NO¹⁴⁺ at a bond length of 0.4: a moment bootstrap for the energy, and which identities to add

An electron moves around two fixed nuclei on the z axis: A, of charge 8, at z = −0.2, and B, of charge 7, at z = 0.2. Its distances are a from A and b from B. E is the ground-state energy. In atomic units, without the constant Coulomb energy between A and B,
  H = −∇²/2 + V, with V = −8/a − 7/b.
A large variational calculation gives E ≈ −51.9251 (computed), and the continuum starts at 0. The task is to prove a lower bound without a basis set.

Use the prolate spheroidal coordinates λ = 5(a + b)/2 and μ = 5(a − b)/2, and let p = λ² − μ², so that λ ≥ 1, −1 ≤ μ ≤ 1 and V = 5μ/p − 75λ/p. The lowest state is unique and has no nodes, so it is a function of λ and μ. With Δ = ∇²,
  |∇λ|² = 25(λ² − 1)/p, |∇μ|² = 25(1 − μ²)/p, ∇λ·∇μ = 0, Δλ = 50λ/p, Δμ = −50μ/p.

Let ψ be the lowest state, ⟨X⟩ the mean of X with weight |ψ|², and g = ∇ ln ψ. For any function f, ⟨f(H − E)⟩ = 0, which after integrating by parts reads
  ⟨f|g|²/2 + f(V − E) − Δf/4⟩ = 0.
For any vector field Y, integrating by parts gives
  ⟨Y·g + div Y/2⟩ = 0,
where div(h∇v) = ∇h·∇v + hΔv. Here Y and ∇f must stay bounded near the charges, have no jumps, and grow at most like a power, so that no boundary term is left. The bootstrap keeps a few of these identities, forgets that they come from a wave function, and allows any probability distribution of the configuration and of g that satisfies them. The bound is the lowest energy of any allowed distribution. An identity that this distribution already satisfies can't improve it alone. One that it violates may not either, if other distributions tie with it. To prove a bound, add the identities with multipliers, so that f and Y become sums. Completing the square in g gives
  ⟨f(V − E) − Δf/4 + div Y/2 − |Y|²/(2f)⟩ ≤ 0, provided that f ≥ 0.
So if the function in these brackets is nowhere negative with E₀ in place of E, then (E − E₀)⟨f⟩ ≥ 0, and E ≥ E₀. “Proved” means that this was verified rigorously for all configurations by Bernstein subdivision. Proved bounds are rounded down, and the gaps and their percentages come from the bounds and E as printed. Limits are for ε → 0⁺, and a vanishing probability can still add to a mean that is large there. The distributions are rounded, so they meet even the kept identities only to within about 3% of their terms.

Each round scans a list of 17 simple identities for single additions, taking each f with its matching Y. It also looks for groups, by adding all the identities up to some degree and, if they gain, dropping the least useful in turn. It sets aside additions that gain too little, are numerically doubtful, or would bring more than 6 new identities or 17 in all. Of the rest it keeps the one with the largest estimate of ln(old gap/new gap)/(n + 1), even if another has a better bound. Here n is the number of identities added, and the gap is to the computed E. Any other additions shown are picked afterwards, and only if their bounds are worse and don't nearly tie. The tests on the distributions also come afterwards, and play no part in the choice.

Start with (1) and (2):
  (1) f = 1: ⟨|g|²⟩/2 + 5⟨μ/p⟩ − 75⟨λ/p⟩ − E = 0.
  (2) Y = ∇λ: ⟨∇λ·g⟩ + 25⟨λ/p⟩ = 0.
With f = 1 and Y = 3.2∇λ, E ≥ −128 is proved, which leaves a gap of 76 to the computed E.
The allowed distribution with the lowest energy is about this one (computed), which no wave function has:
  probability 1 at λ = 1/ε + 1, μ = 0 (far away, in the midplane), with g = −3.2∇λ
  probability 6.4ε at λ = 1, μ = ε − 1 (at A), with g = −3.2∇λ

Round 1. Some of the candidate identities, tested on this distribution with E = −128:
  (3) Y = ∇μ: ⟨∇μ·g⟩ − 25⟨μ/p⟩ = 0.
    Here the left side is 0 + 80.0 ≈ 80.0.
  (4) Y = μ∇μ: ⟨μ∇μ·g⟩ + 25⟨1/p⟩/2 − 75⟨μ²/p⟩/2 = 0.
    Here the left side is 0 + 40 − 120 ≈ −80.
Adding identities to those kept so far would give (computed):
  (3): E ≥ −112
  (4): E ≥ −57
Keep (4). With f = 1 and Y = 1.94∇λ − 1.5μ∇μ, E ≥ −57.4 is proved, which leaves a gap of 5.5.
The allowed distribution with the lowest energy is about this one (computed), which no wave function has:
  probability 1 at λ = 1.29, μ = −0.76 (0.11 from A), with g = −1.94∇λ − 1.14∇μ

Round 2. Some of the candidate identities, tested on this distribution with E = −57.4:
  (3) as above.
    Here the left side is −11.1 + 17.5 ≈ 6.4.
  (5) Y = μ∇λ: ⟨μ∇λ·g⟩ + 25⟨λμ/p⟩ = 0.
    Here the left side is 22.5 − 22.6 ≈ −0.1.
Adding identities to those kept so far would give (computed):
  (3): E ≥ −55.5
  (5): no gain (meaning under about 1% of what is left to gain)
Keep (3). With f = 1 and Y = 1.9∇λ + (0.3 − 1.25μ)∇μ, E ≥ −55.6 is proved, which leaves a gap of 3.7.
The allowed distribution with the lowest energy is about this one (computed), which no wave function has:
  probability 0.917 at λ = 1.3, μ = −0.73 (0.11 from A), with g = −1.9∇λ − 1.21∇μ
  probability 0.083 at λ = 1.29, μ = 0.98 (0.062 from B), with g = −1.9∇λ + 0.925∇μ

Round 3. Some of the candidate identities, tested on this distribution with E = −55.6:
  (6) f = λ²: ⟨λ²|g|²⟩/2 + 25⟨1/p⟩/2 − 75⟨λ²/p⟩/2 − 75⟨λ³/p⟩ + 5⟨λ²μ/p⟩ − E⟨λ²⟩ = 0.
    Here the left side is 59 + 11 − 58 − 150 − 4 + 94 ≈ −48.
  (7) Y = λ²∇λ: ⟨λ²∇λ·g⟩ + 50⟨λ³/p⟩ − 25⟨λ/p⟩ = 0.
    Here the left side is −50.1 + 99.7 − 29.6 ≈ 20.0.
  (8) Y = μ²∇λ: ⟨μ²∇λ·g⟩ + 25⟨λμ²/p⟩ = 0.
    Here the left side is −17.4 + 17.4 ≈ 0.0.
  (9) f = μ²: ⟨μ²|g|²⟩/2 − 25⟨1/p⟩/2 + 75⟨μ²/p⟩/2 − 75⟨λμ²/p⟩ + 5⟨μ³/p⟩ − E⟨μ²⟩ = 0.
    Here the left side is 20.2 − 11.4 + 20.1 − 52.1 − 1.0 + 31.6 ≈ 7.4.
  (10) f = λ: ⟨λ|g|²⟩/2 − 25⟨λ/p⟩/2 − 75⟨λ²/p⟩ + 5⟨λμ/p⟩ − E⟨λ⟩ = 0.
    Here the left side is 46 − 15 − 115 − 3 + 72 ≈ −15.
  (11) Y = λ∇λ: ⟨λ∇λ·g⟩ + 75⟨λ²/p⟩/2 − 25⟨1/p⟩/2 = 0.
    Here the left side is −38.6 + 57.6 − 11.4 ≈ 7.6.
  (5) as above.
    Here the left side is 15.3 − 15.1 ≈ 0.2.
Adding identities to those kept so far would give (computed):
  (6) and (7): no gain
  (8) and (9): E ≥ −53.7
  (10) and (11): E ≥ −55.4
  (5): no gain
Keep (8) and (9). Leaving one of them out would give, for example (computed):
  (8) alone: no gain
  (9) alone: E ≥ −54.9
With f = 1 + 0.37μ² and Y = (1.85 + 0.7μ²)∇λ + (0.27 − 1.27μ)∇μ, E ≥ −53.79 is proved, which leaves a gap of 1.9.
The allowed distribution with the lowest energy is about this one (computed), which no wave function has:
  probability 0.835 at λ = 1.31, μ = −0.55 (0.15 from A), with g = −1.85∇λ − 0.871∇μ
  probability 0.096 at λ = 1.31, μ = −1 (on the axis, 0.062 from A), with g = −1.86∇λ − 1.12∇μ
  probability 0.069 at λ = 1.31, μ = 1 (on the axis, 0.062 from B), with g = −1.86∇λ + 0.73∇μ

Round 4. Some of the candidate identities, tested on this distribution with E = −53.79:
  (10) as above.
    Here the left side is 38 − 13 − 106 − 2 + 70 ≈ −13.
  (11) as above.
    Here the left side is −35.7 + 52.8 − 10.3 ≈ 6.8.
  (6) as above.
    Here the left side is 50 + 10 − 53 − 138 − 3 + 92 ≈ −42.
  (7) as above.
    Here the left side is −46.7 + 92.3 − 26.9 ≈ 18.7.
  (12) Y = λ∇μ: ⟨λ∇μ·g⟩ − 25⟨λμ/p⟩ = 0.
    Here the left side is −11.8 + 11.9 ≈ 0.1.
  (13) f = μ: ⟨μ|g|²⟩/2 + 25⟨μ/p⟩/2 − 75⟨λμ/p⟩ + 5⟨μ²/p⟩ − E⟨μ⟩ = 0.
    Here the left side is −13.3 − 4.5 + 35.6 + 2.0 − 26.2 ≈ −6.4.
  (5) as above.
    Here the left side is 12.0 − 11.9 ≈ 0.1.
Adding identities to those kept so far would give (computed):
  (10) and (11): E ≥ −53.49
  (6) and (7): no gain
  (12): no gain
  (5) and (13): E ≥ −53.02
Keep (5) and (13). Leaving one of them out would give, for example (computed):
  (5) alone: no gain
  (13) alone: E ≥ −53.68
With f = 1 − 0.16μ + 0.28μ² and Y = (1.83 − 0.3μ + 0.5μ²)∇λ + (0.35 − 1.325μ)∇μ, E ≥ −53.04 is proved, which leaves a gap of 1.1.
The allowed distribution with the lowest energy is about this one (computed), which no wave function has:
  probability 0.63 at λ = 1.31, μ = −0.5 (0.16 from A), with g = −1.83∇λ − 0.88∇μ
  probability 0.25 at λ = 1.31, μ = 0.74 (0.11 from B), with g = −1.82∇λ + 0.609∇μ
  probability 0.12 at λ = 1.31, μ = −1 (on the axis, 0.062 from A), with g = −1.83∇λ − 1.16∇μ

Round 5. Some of the candidate identities, tested on this distribution with E = −53.04:
  (10) as above.
    Here the left side is 36 − 13 − 104 − 1 + 69 ≈ −13.
  (11) as above.
    Here the left side is −34.8 + 52.2 − 10.1 ≈ 7.3.
  (12) as above.
    Here the left side is −7.36 + 7.34 ≈ −0.02.
  (6) as above.
    Here the left side is 48 + 10 − 52 − 137 − 2 + 91 ≈ −42.
  (14) f = λ²μ: ⟨λ²μ|g|²⟩/2 + 25⟨μ/p⟩/2 − 25⟨λ²μ/p⟩ − 75⟨λ³μ/p⟩ + 5⟨λ²μ²/p⟩ − E⟨λ²μ⟩ = 0.
    Here the left side is −13.7 − 2.8 + 9.6 + 37.8 + 3.4 − 22.8 ≈ 11.5.
  (15) Y = λ²μ∇λ: ⟨λ²μ∇λ·g⟩ + 50⟨λ³μ/p⟩ − 25⟨λμ/p⟩ = 0.
    Here the left side is 12.6 − 25.2 + 7.3 ≈ −5.3.
Adding identities to those kept so far would give (computed):
  (10) and (11): E ≥ −52.76
  (12): no gain
  (6) and (10): E ≥ −52.40
  (14) and (15): no gain
Keep (6) and (10). Leaving one of them out would give, for example (computed):
  (10) alone: no gain
  (6) alone: no gain
With f = 1 − 0.125λ − 0.133μ + 0.023λ² + 0.254μ² and Y = (1.556 − 0.25μ + 0.5μ²)∇λ + (0.307 − 1.145μ)∇μ, E ≥ −52.41 is proved, which leaves a gap of 0.48.
One more round was tried, but did not end in a better proved bound.

With 10 identities, the gap is 0.64% of the first one, and 0.93% of the binding energy.